Four estimates tested against bounds for the spin-1/2 XXZ model on a graph of six sites and six bonds

The bonds ⟨ij⟩ are 1–2, 2–3, 2–4, 2–5, 2–6, 5–6. H = Σ J [Δ SᵢᶻSⱼᶻ − SᵢˣSⱼˣ − SᵢʸSⱼʸ], in the sector whose total Sᶻ is N below its maximum. On which side of the lowest eigenvalue E₀ do the usual estimates from three moments of a state φ fall?
  (a) N = 2; J = 4; Δ = 0; φ is built from a configuration of lowest energy
  (b) N = 2; J = 4; Δ = 2; φ is built from a configuration of lowest energy
  (c) N = 2; J = 4 on 2–5, 2–6 and 8 elsewhere; Δ = 0; φ is spread over all configurations

Bounds are rounded outwards (lower ones down, upper ones up), while estimates and Ritz values are rounded to the nearest. Percentages come from the rounded numbers as printed.

(a) No off-diagonal element is positive, so by Perron–Frobenius some ground state is nonnegative and has every symmetry. Up to the site permutations (1 3 4), (1 3) and (5 6), the amplitudes (with their weights) are ψ₁ on ↓↓↑↑↑↑ (3), ψ₂ on ↓↑↓↑↑↑ (3), ψ₃ on ↓↑↑↑↓↑ (6), ψ₄ on ↑↓↑↑↓↑ (2), ψ₅ on ↑↑↑↑↓↓ (1). The weight w counts the configurations that share an amplitude. H is symmetric for the squared norm Σ wψ², and ⟨H⟩ = Σ wψ(Hψ)/Σ wψ². On the amplitudes, H acts as
  (Hψ)₁ = −4ψ₂ − 4ψ₃
  (Hψ)₂ = −4ψ₁
  (Hψ)₃ = −2ψ₁ − 2ψ₃ − 2ψ₄
  (Hψ)₄ = −6ψ₃ − 2ψ₄ − 2ψ₅
  (Hψ)₅ = −4ψ₄

φ = (1, 0, 0, 0, 0) has Hφ = (0, −4, −2, 0, 0) and H²φ = (24, 0, 4, 12, 0). Its means of H, H² and H³ are 0/3, 72/3, −48/3, so its energy is η = 0, with variance σ² = 24 and third central moment κ = −16. In the span of φ and Hφ, the Ritz values are η + y ± √(y² + σ²) with y = κ/(2σ²), here −1/3 ± √(1/9 + 24) ≈ −5.244, 4.577, and φ's squared overlap with the lower state is p = [1 + y/√(y² + σ²)]/2 ≈ 0.466.

For any positive ψ, the lowest level is a weighted average of the entry-by-entry ratios Hψ/ψ, as the overlap of ψ with that nonnegative ground state shows. So the least ratio is a lower bound (Barta), while ⟨H⟩ is an upper bound. ψ = (26, 15, 30, 48, 28) gives Hψ = (−180, −104, −208, −332, −192), with ratios of about −6.92, −6.93, −6.93, −6.92, −6.86. The least gives E₀ ≥ −104/15 ≥ −6.9334, and ⟨H⟩ = (−14040 − 4680 − 37440 − 31872 − 5376)/(2028 + 675 + 5400 + 4608 + 784) ≤ −6.9216.

Hence −6.9334 ≤ E₀ ≤ −6.9216, a gap of 0.17% of the trial energy's depth below the best unsymmetrized configuration (at 0). Numerically (uncertified) E₀ ≈ −6.9217, so the lower bound has over 99% of the slack.

Set against that enclosure, the estimates from φ (with the Ritz values and p unrounded) are
  Weinstein, η − σ: −4.899, above E₀
  Temple, η − σ²/(β − η) with the upper Ritz value for β: −5.244, above E₀
  Davidson, which multiplies the lower Ritz value's gain on η by 2 − p: −8.043, below E₀
  connected moments, η − σ⁴/κ: 36.000, above E₀
Temple's formula has returned the lower Ritz value, an upper bound: it needs a β that is at most the second level. Weinstein's interval η ± σ always holds some level, but here not the lowest.

(b) Now
  (Hψ)₁ = −4ψ₁ − 4ψ₂ − 4ψ₃
  (Hψ)₂ = −4ψ₁ + 4ψ₂
  (Hψ)₃ = −2ψ₁ − 2ψ₃ − 2ψ₄
  (Hψ)₄ = −6ψ₃ − 10ψ₄ − 2ψ₅
  (Hψ)₅ = −4ψ₄ + 4ψ₅

φ = (0, 0, 0, 1, 0) has Hφ = (0, 0, −2, −10, −4) and H²φ = (8, 0, 24, 120, 24). Its means of H, H² and H³ are −20/2, 240/2, −2784/2, so η = −10, with σ² = 20 and κ = 208. The Ritz values are −24/5 ± √(676/25 + 20) ≈ −11.659, 2.059, and p ≈ 0.879.

ψ = (7, 2, 11, 47, 12) gives Hψ = (−80, −20, −130, −560, −140), with ratios of about −11.43, −10, −11.82, −11.91, −11.67. The least gives E₀ ≥ −560/47 ≥ −11.9149, and ⟨H⟩ = (−1680 − 120 − 8580 − 52640 − 1680)/(147 + 12 + 726 + 4418 + 144) ≤ −11.8780.

Hence −11.9149 ≤ E₀ ≤ −11.8780, a gap of 0.95% of the trial energy's depth below the best unsymmetrized configuration (at −8). Numerically E₀ ≈ −11.8805, so the lower bound has 93% of the slack.

Set against that enclosure, the estimates from φ (with the Ritz values and p unrounded) are
  Weinstein: −14.472, below E₀
  Temple: −11.659, above E₀
  Davidson: −11.859, above E₀
  connected moments: −11.923, below E₀

(c) Now
  (Hψ)₁ = −8ψ₂ − 4ψ₃
  (Hψ)₂ = −8ψ₁
  (Hψ)₃ = −2ψ₁ − 4ψ₃ − 4ψ₄
  (Hψ)₄ = −12ψ₃ − 4ψ₄ − 2ψ₅
  (Hψ)₅ = −4ψ₄

φ = (1, 1, 1, 1, 1) has Hφ = (−12, −8, −10, −18, −4) and H²φ = (104, 96, 136, 200, 72). Its means of H, H² and H³ are −160/15, 1888/15, −21696/15, so η = −32/3, with σ² = 544/45 and κ = 4160/27. The Ritz values are −73/17 ± √(105625/2601 + 544/45) ≈ −11.553, 2.965, and p ≈ 0.939.

ψ = (22, 15, 35, 58, 20) gives Hψ = (−260, −176, −416, −692, −232), with ratios of about −11.82, −11.73, −11.89, −11.93, −11.6. The least gives E₀ ≥ −346/29 ≥ −11.9311, and ⟨H⟩ = (−17160 − 7920 − 87360 − 80272 − 4640)/(1452 + 675 + 7350 + 6728 + 400) ≤ −11.8850.

Hence −11.9311 ≤ E₀ ≤ −11.8850, a gap of 0.39% of the trial energy's depth below the best unsymmetrized configuration (at 0). Numerically E₀ ≈ −11.8856, so the lower bound has 99% of the slack.

Set against that enclosure, the estimates from φ (with the Ritz values and p unrounded) are
  Weinstein: −14.144, below E₀
  Temple: −11.553, above E₀
  Davidson: −11.608, above E₀
  connected moments: −11.615, above E₀